Delsarte–Yudin bounds for 27 axes on ℝP² with the flat-topped repulsion exp(−(r/0.8)⁴)

N = 27 undirected axes in ℝ³ act as classical particles. Two at an angle θ have the distance r = sin θ. The energy E sums exp(−(r/0.8)⁴) over all 351 pairs, and E₀ is its minimum. Particles may coincide.

Bounds are rounded outwards (lower ones down, upper ones up). Gaps and the slack on the trial come from the printed bounds.

Write exp(−(r/0.8)⁴) as f(t), with t = cos²θ. The zonal polynomials of ℝP² are P₁ = (3t − 1)/2, P₂ = (35t² − 30t + 3)/8, P₃ = (231t³ − 315t² + 105t − 5)/16, P₄ = (6435t⁴ − 12012t³ + 6930t² − 1260t + 35)/128, P₅ = (46189t⁵ − 109395t⁴ + 90090t³ − 30030t² + 3465t − 63)/256, … By the addition theorem, each structure factor S_k = 1 + (2/27) Σ_pairs P_k(t) is a sum of squares. For h = Σ c_k P_k,
E = 364.5 c₀ − 13.5 h(1) + Σ_pairs (f − h) + 13.5 Σ_(k≥1) c_k S_k,
so E₀ ≥ 364.5 c₀ − 13.5 h(1) if h ≤ f and c₁, c₂, … ≥ 0. Numerically f = 0.385 + 0.682 P₁ + 0.0504 P₂ − 0.101 P₃ − 0.0227 P₄ + 0.00480 P₅ + 0.00193 P₆ + … The negative P₃ term rules out h = f.

Linear programs find h, and interval arithmetic proves h ≤ f. The dual optimum (uncertified) gives a particle w partners at each contact point t, and its first negative S_k shows the least degree worth trying next.
degree | t (w) with w ≥ 0.01 | f(t) | lower bound | next S_k ≤ −0.002 (k ≤ 30) | seconds
1 | 0.283 (25.1), 1 (0.91) | 0.285, 1 | 108.69 | S₂ = −6.5 | 0.02
2 | 0.2 (22.5), 1 (3.5) | 0.21, 1 | 110.919 | – | 0.02

The best of 300 descents puts the particles on 6 sites, to within r = 0.02: 3 sites holding 5 and 3 sites holding 4. Pairs of sites lie at t = 0.169 (×3), 0.202 (×6), 0.203 (×3), 0.226 (×3). Its S_k start 0.021, 0.16, 12, 0.090, 3.8, 9.0. Its verified energy gives 110.919 ≤ E₀ ≤ 111.300. Random positions average 135.02, so the correlation energy (the amount that the upper bound saves) is 23.72. Relative to the correlation energy, the gap is 11% at degree 1 and 1.6% at 2.

A short certificate is exactly
h = 0.3412 + 0.61 P₁ + 0.048 P₂,
with h ≤ f proved on 8 subintervals. It has h(1) = 0.9992 against f(1) = 1, so E₀ ≥ 110.878. Its slack on the trial is 0.422. From unrounded values, the S_k supply 66.4% of that, including S₁ (41.1%) and S₂ (25.3%). The table shares out the rest, assigning the trial's pairs to the nearest local minimum of f − h.
t | P₁, P₂ | f | h | pairs | share of slack
0.2 | −0.2, −0.2 | 0.2096 | 0.2096 | 303 | 24.5%
1 | 1, 1 | 1.0000 | 0.9992 | 48 | 9.1%

The same h gives E₀ ≥ 0.1706N² − 0.4996N for every N.
N | lower | trial's sites × occupancy | upper
25 | 94.135 | 1×5 + 5×4 | 94.393
26 | 102.336 | 2×5 + 4×4 | 102.724
27 | 110.878 | 3×5 + 3×4 | 111.300
28 | 119.761 | 4×5 + 2×4 | 120.147
29 | 128.986 | 5×5 + 1×4 | 129.246

Must particles come close? If all pairs have r ≥ r₀, h ≤ f is only needed there, and degree 30 gives E ≥ 110.962 for r₀ = 0.02, E ≥ 111.207 for r₀ = 0.05 and E ≥ 112.44 for r₀ = 0.1. The last exceeds the upper bound, so every ground state has a pair with r < 0.1.